13 + 2 unequal charges on the sphere S² with the Coulomb repulsion 1/r

15 classical particles lie on the unit sphere in ℝ³: 13 of kind A with charge q = 1 and 2 of kind B with charge q = 3. A pair at chord distance r has the energy qq′ times 1/r. Enclose the lowest total energy E₀.

Bounds are rounded outwards (lower ones down, upper ones up). Unless stated otherwise, gaps come from the printed bounds.

With t = x·y = 1 − r²/2, two unit charges have f(t) = 1/(2 − 2t)^(1/2). The zonal polynomials of S² are P₁ = t, P₂ = (3t² − 1)/2, P₃ = (5t³ − 3t)/2, P₄ = (35t⁴ − 30t² + 3)/8, … By the addition theorem, Σ_ij z_i z_j P_k(t_ij) ≥ 0 for any weights z.

First take z = q. Then any h = Σ c_k P_k ≤ f with c₁, c₂, … ≥ 0 gives E₀ ≥ [361c₀ − 31h(1)]/2, as Σq = 19 and Σq² = 31. That is the Delsarte–Yudin problem for M = 361/31 ≈ 11.645 equal particles. If their low multipoles vanished, a particle's partners would have Σ t^j = M⟨t^j⟩ − 1, with the uniform average ⟨t^j⟩, that is −1, 2.8817, −1, 1.329, −1, … The best h of degree m touches f at the nodes t of their Gauss or Radau rule, with weights w, and proves 15.5 Σ w f. The table uses the unrounded t and w.
m | t (w) | f(t) | lower bound
1 | −0.094 (10.65) | 0.6761 | 111.5
2 | −1 (2.57), 0.195 (8.07) | 0.5000, 0.7882 | 118.54
3 | −0.644 (4.94), 0.382 (5.7) | 0.5515, 0.8997 | 121.78
4 | −1 (0.94), −0.460 (4.78), 0.435 (4.92) | 0.5000, 0.5852, 0.9406 | 122.42

A single h touches f at the same t for all pairs, whatever their charges. Instead give pairs of the kinds a and b their own h_ab = c_ab + Σ G_k[a, b] P_k ≤ f. If the matrices G_k are positive semidefinite, each multipole term T_k = ½ Σ_ij q_i q_j G_k[a_i, a_j] P_k(t_ij) is nonnegative, and E is a constant plus Σ_pairs qq′(f − h_ab) + Σ T_k. A certificate of degree 4, checked in interval arithmetic, is
h_AA = 0.84729 + 0.5791 P₁ + 0.352 P₂ + 0.1823 P₃ + 0.0621 P₄
h_AB = 0.81872 + 0.4899 P₁ + 0.2409 P₂ + 0.0888 P₃ + 0.0183 P₄
h_BB = 0.7874 + 0.4145 P₁ + 0.1649 P₂ + 0.0433 P₃ + 0.0054 P₄
The G_k pass an exact positivity test, with determinants 3.5×10⁻⁵, 1.2×10⁻⁵, 8.2×10⁻⁶, 4.5×10⁻⁷. The constant is qq′c_ab for each pair, less ½q² Σ_k G_k[a, a] for each particle:
E₀ ≥ 78 × 0.84729 + 78 × 0.81872 + 9 × 0.7874 − 6.5 × 1.1755 − 9 × 0.6281 = 123.74173.

Semidefinite programs give the best certificates. The middle columns are the dual optimum's nearest shell with at least 0.05 partners, as t (partners), and are uncertified.
degree | A around A | A around B | B around B | lower bound | seconds
1 | −0.023 (12) | −0.142 (13) | −0.275 (1) | 111.7 | 0.04
2 | 0.294 (9.23) | 0.119 (9.52) | −0.094 (1) | 119.01 | 0.07
4 | 0.594 (4.83) | 0.286 (7.87) | −0.074 (0.19) | 123.758 | 0.1
5 | 0.621 (4.15) | 0.346 (7.05) | −0.746 (1) | 124.175 | 0.1
6 | 0.625 (4) | 0.377 (6.44) | −1 (0.96) | 124.2791 | 0.2
10 | 0.628 (3.95) | 0.374 (6.5) | −1 (1) | 124.2854 | 0.3
18 | 0.628 (3.93) | 0.374 (6.5) | −1 (1) | 124.2872 | 0.6

The best of 800 numerical descents (point group C2v) has its nearest pairs in these ranges (up to four in a row).
pairs | t (partners) | energy of all such pairs
A around A | 0.68 to 0.52 (4.15), 0.04 to −0.01 (1.54), −0.14 to −0.22 (1.69), −0.3 to −0.34 (1.54) | 61.8443
A around B | 0.43 to 0.37 (6), −0.29 to −0.3 (4), −0.46 (1), −0.89 (2) | 57.4474
B around B | −0.58 (1) | 5.0678
So 124.2872 ≤ E₀ ≤ 124.3595. Relative to the correlation energy (the 40.64 saved over random positions), the gap is 4.8% with a single h of degree 4, and with matrices 31% at degree 1, 13% at 2, 1.5% at 4, 0.45% at 5, 0.20% at 6, 0.18% at 10 and 0.18% at 18.

From unrounded values, the last gap comes from f − h on AA pairs (37%), f − h on AB pairs (15%), T₆ (11%), T₅ (7%) and other terms, each no larger (30% in all). In the degree-18 certificate, the top eigenvectors of G₁, G₂, …, times the charges, weight a B 2.44, 1.88, 1.21, 0.42, −0.44, −1.69 times as much as an A, against the charge ratio 3.